Valence bonds for a Heisenberg magnet on a graph of five sites and six bonds

Site i has spin sᵢ and spin vector Sᵢ (ħ = 1). Enclose the lowest level E₀ of total spin 1/2, for
  (a) H = 2S₁·S₂ + 2S₁·S₃ + 3S₂·S₃ + 3S₂·S₄ + 3S₃·S₄ + 3S₄·S₅, with all spins 1/2
  (b) H = −S₁·S₂ − S₁·S₃ − S₂·S₃ + 2S₂·S₄ + 2S₃·S₄ − S₄·S₅, with all spins 1/2
  (c) H = S₁·S₂ + S₁·S₃ + S₂·S₃ + S₂·S₄ + S₃·S₄ + S₄·S₅, with all spins 1/2
  (d) H = S₁·S₂ + S₁·S₃ + 4S₂·S₃ + 4S₂·S₄ + 4S₃·S₄ + 4S₄·S₅, with all spins 1/2

Bounds, including those on percentages, are rounded outwards (lower ones down, upper ones up). Percentages come from the rounded numbers as printed.

(a) Let (i j) be the singlet ↑ᵢ↓ⱼ − ↓ᵢ↑ⱼ, and let the unpaired spin point up. A basis is a = (1 2)(3 4), b = (2 3)(4 5), c = (1 2)(4 5), d = (1 4)(2 3), e = (2 5)(3 4). The operator Tᵢⱼ = ½ − 2Sᵢ·Sⱼ is 1 minus the swap, and crossed bonds reduce by (1 3)(2 4) = (1 2)(3 4) + (1 4)(2 3) and (1 3)↑₂ = (1 2)↑₃ + (2 3)↑₁. It turns a, b, c, d, e into
  T₁₂: 2a, −c, 2c, −a, −a
  T₁₃: a + d, b + c, b + c, a + d, −a − b − c − d
  T₂₃: −d, 2b, −b, 2d, −b
  T₂₄: a + d, b + e, −a − b − d − e, a + d, b + e
  T₃₄: 2a, −e, −a, −a, 2e
  T₄₅: −c, 2b, 2c, −b, −b
Here H = 4 + K/2 with K = −2T₁₂ − 2T₁₃ − 3T₂₃ − 3T₂₄ − 3T₃₄ − 3T₄₅, and
  Ka = −15a + 3c − 2d
  Kb = −17b
  Kc = 6a + 4b − 12c + 3d + 3e
  Kd = 3b − 11d
  Ke = 4a + 5b + 2c + 2d − 9e

The characteristic polynomial is x⁵ + 64x⁴ + 1594x³ + 19236x² + 111909x + 249084 = (x + 11)(x + 12)(x + 17)(x² + 24x + 111). The lowest root is −12 − √33 ≈ −17.7446. Hence E₀ = −2 − √33/2 ≈ −4.8723. The best single pairing, (2 3)(4 5), has −9/2, so resonance supplies about 7.6% of E₀.

(b) Here H = K/2 with K = T₁₂ + T₁₃ + T₂₃ − 2T₂₄ − 2T₃₄ + T₄₅, and
  Ka = −3a − c − 2d
  Kb = 3b
  Kc = 4a + 2b + 5c + 2d + 2e
  Kd = −b + d
  Ke = −2a − 5b − c − d − 6e

The characteristic polynomial is x⁵ − 34x³ + 32x² + 193x − 192 = (x − 3)(x − 1)(x³ + 4x² − 21x − 64). At x = −5.72 − u, x³ + 4x² − 21x − 64 is −(u³ + 13.16u² + 31.3952u + 0.155…), which has no zero for u ≥ 0, and at x = −5.71 it has the other sign, about 0.16. The factor x − 1 vanishes at 1 and x − 3 vanishes at 3. So the lowest root lies between −5.72 and −5.71. Hence −2.86 ≤ E₀ ≤ −2.855. The best single pairing, (1 5)(2 4), has −3/2, so resonance supplies between 47% and 48% of E₀.

(c) Here H = 3/2 + K/2 with K = −T₁₂ − T₁₃ − T₂₃ − T₂₄ − T₃₄ − T₄₅, and
  Ka = −6a + c − d
  Kb = −6b
  Kc = 2a + b − 5c + d + e
  Kd = b − 4d
  Ke = 2a + 2b + c + d − 3e

The characteristic polynomial is x⁵ + 24x⁴ + 224x³ + 1012x² + 2200x + 1824 = (x + 4)(x + 6)(x³ + 14x² + 60x + 76). At x = −6.91 − u, x³ + 14x² + 60x + 76 is −(u³ + 6.73u² + 9.7643u + 0.0659…), and at x = −6.9 it is 0.031. The factor x + 6 vanishes at −6 and x + 4 vanishes at −4. So the lowest root lies between −6.91 and −6.9. Hence −1.955 ≤ E₀ ≤ −1.95. The best single pairing, (1 3)(4 5), has −3/2, so resonance supplies between 23% and 24% of E₀.

(d) Here H = 9/2 + K/2 with K = −T₁₂ − T₁₃ − 4T₂₃ − 4T₂₄ − 4T₃₄ − 4T₄₅, and
  Ka = −15a + 4c − d
  Kb = −21b
  Kc = 8a + 7b − 11c + 4d + 4e
  Kd = 4b − 13d
  Ke = 2a + 5b + c + d − 12e

The characteristic polynomial is x⁵ + 72x⁴ + 2006x³ + 26872x² + 171529x + 410592 = (x + 13)(x + 21)(x³ + 38x² + 441x + 1504). At x = −19 − u, x³ + 38x² + 441x + 1504 is −(u³ + 19u² + 80u + 16). The factor x + 21 vanishes at −21 and x + 13 vanishes at −13. The lowest root is −21. Hence E₀ = −6. The best single pairing, (2 3)(4 5), has −6, and is exact.